A particle in a polyiamond of 39 triangles

·· ▼A ▲B ▼C ▲D ▼E ▲F ·· ·· ··
▼G ▲H ▼I ▲J ▼K ▲L ▼M ▲N ▼O ··
▲P ▼Q ▲R ▼S ▲T ▼U ▲V ▼W ▲X ▼Y
·· ▲Z ▼a ▲b ▼c ▲d ▼e ▲f ▼g ▲h
·· ·· ·· ▼i ▲j ▼k ▲l ▼m ·· ··

These equilateral triangles of side 1 are joined along their common edges. Bound the lowest eigenvalue λ₁ of the continuum −∇² with hard walls. How fast do the bounds converge?

Bounds are rounded outwards (lower ones down, upper ones up), and the tabulated levels μ are rounded down. Gaps and errors come from the printed numbers.

The area is 39√3/4, so Faber–Krahn gives λ₁ ≥ 1.075. Along the three lattice directions, chord lengths ℓ are at most (5, 5, 4) in J, K, L, S, T, U, V, c, d and e; (5, 4, 4) in M, N, R, W, a and b; (5, 5, 3) in I and f. Each chord costs at least π²/ℓ², |∇ψ|² is 2/3 of the three squared derivatives' sum, and no triangle, listed or not, has a smaller Σ1/ℓ² than the first, so λ₁ ≥ (2π²/3)(1/25 + 1/25 + 1/16) ≥ 0.9376.

Crouzeix–Raviart functions are linear on each triangle and match only at edge midpoints. Their lowest level μ obeys μu = 16u − 4s, where s sums u over the other edges of an edge's two triangles. By Collatz–Wielandt, the largest s/u for any positive u on the 48 inner edges bounds μ from below:

edge | u | s | s/u ≤
AB | 17 | 23 + 40 = 63 | 3.706
BC | 23 | 17 + 40 + 29 = 86 | 3.740
BI | 40 | 17 + 23 + 44 + 64 = 148 | 3.700
CD | 29 | 23 + 27 + 55 = 105 | 3.621
DE | 27 | 29 + 55 + 17 = 101 | 3.741
DK | 55 | 29 + 27 + 74 + 76 = 206 | 3.746
EF | 17 | 27 + 36 = 63 | 3.706
FM | 36 | 17 + 67 + 50 = 134 | 3.723
GH | 22 | 44 + 38 = 82 | 3.728
HI | 44 | 40 + 22 + 38 + 64 = 164 | 3.728
HQ | 38 | 22 + 44 + 24 + 51 = 141 | 3.711
IJ | 64 | 40 + 44 + 74 + 81 = 239 | 3.735
JK | 74 | 55 + 64 + 81 + 76 = 276 | 3.730
JS | 81 | 64 + 74 + 74 + 90 = 302 | 3.729
KL | 76 | 55 + 74 + 67 + 88 = 284 | 3.737
LM | 67 | 36 + 76 + 88 + 50 = 250 | 3.732
LU | 88 | 76 + 67 + 95 + 90 = 328 | 3.728
MN | 50 | 36 + 67 + 28 + 54 = 185 | 3.700
NO | 28 | 50 + 54 = 104 | 3.715
NW | 54 | 50 + 28 + 73 + 50 = 201 | 3.723
PQ | 24 | 38 + 51 = 89 | 3.709
QR | 51 | 38 + 24 + 74 + 55 = 191 | 3.746
RS | 74 | 81 + 51 + 55 + 90 = 277 | 3.744
Ra | 55 | 51 + 74 + 29 + 50 = 204 | 3.710
ST | 90 | 81 + 74 + 95 + 87 = 337 | 3.745
TU | 95 | 88 + 90 + 87 + 90 = 355 | 3.737
Tc | 87 | 90 + 95 + 66 + 74 = 325 | 3.736
UV | 90 | 88 + 95 + 73 + 79 = 335 | 3.723
VW | 73 | 54 + 90 + 79 + 50 = 273 | 3.740
Ve | 79 | 90 + 73 + 71 + 59 = 293 | 3.709
WX | 50 | 54 + 73 + 23 + 36 = 186 | 3.720
XY | 23 | 50 + 36 = 86 | 3.740
Xg | 36 | 50 + 23 + 40 + 21 = 134 | 3.723
Za | 29 | 55 + 50 = 105 | 3.621
ab | 50 | 55 + 29 + 66 + 36 = 186 | 3.720
bc | 66 | 87 + 50 + 36 + 74 = 247 | 3.743
bi | 36 | 50 + 66 + 17 = 133 | 3.695
cd | 74 | 87 + 66 + 71 + 53 = 277 | 3.744
de | 71 | 79 + 74 + 53 + 59 = 265 | 3.733
dk | 53 | 74 + 71 + 26 + 26 = 197 | 3.717
ef | 59 | 79 + 71 + 40 + 31 = 221 | 3.746
fg | 40 | 36 + 59 + 31 + 21 = 147 | 3.675
fm | 31 | 59 + 40 + 16 = 115 | 3.710
gh | 21 | 36 + 40 = 76 | 3.620
ij | 17 | 36 + 26 = 62 | 3.648
jk | 26 | 53 + 17 + 26 = 96 | 3.693
kl | 26 | 53 + 26 + 16 = 95 | 3.654
lm | 16 | 31 + 26 = 57 | 3.563

So μ ≥ 16 − 4×221/59 = 60/59, from ef. Liu's bound 1/λ₁ ≤ 1/μ + (0.1893h)² allows for what such functions miss on triangles of side h. With h = 1 it gives λ₁ ≥ 0.9811. From above, take a continuous piecewise linear ψ with these values on the lattice with h = 1/2, where dots lie on the wall:

     ·   ·   ·   ·   ·   ·   ·
       ·   2   4   5   5   4   ·
 ·   ·   ·   6   9  11  10   6   ·   ·   ·
   ·   2   6  11  14  15  13   8   3   ·
     ·   5  11  15  18  17  14   8   ·   ·   ·
   ·   2   7  13  17  19  17  13   7   2   ·
 ·   ·   ·   8  14  17  18  15  10   5   ·
       ·   3   8  13  15  14  11   6   2   ·
     ·   ·   ·   6  10  10   9   5   ·   ·   ·
               ·   4   5   5   4   ·
                 ·   ·   ·   ·   ·

With Σψ² = 6382 and Σψψ′ = 17607 over neighbouring pairs, λ₁ ≤ 32(19146 − 17607)/(19146 + 17607) ≤ 1.340. On finer meshes, the same two methods give:

h | edges | μ | lower | upper | gap/upper | time
1/2 | 213 | 1.1921 | 1.1795 | 1.3308 | 11% | 10 ms
1/4 | 894 | 1.229296 | 1.22592 | 1.28057 | 4.3% | 20 ms
1/8 | 3660 | 1.243479 | 1.24261 | 1.26324 | 1.6% | 60 ms
1/16 | 14808 | 1.249048 | 1.248829 | 1.256901 | 0.64% | 0.7 s (also bounding λ₂ to λ₅)

Given λ₂ ≥ 2.8 from the last mesh, Lehmann–Goerisch with 3445 quartic functions narrows this to 1.252829 ≤ λ₁ ≤ 1.252862.

Against λ₁ ≈ 1.252846, halving h divides the lower bound's error by 2.72, 2.63 and 2.55 in turn, and the upper bound's by 2.81, 2.67 and 2.56. The widest corners are 300°, where ψ grows as r^(3/5), so the factor should tend to 2^(6/5) = 2.30 rather than 4.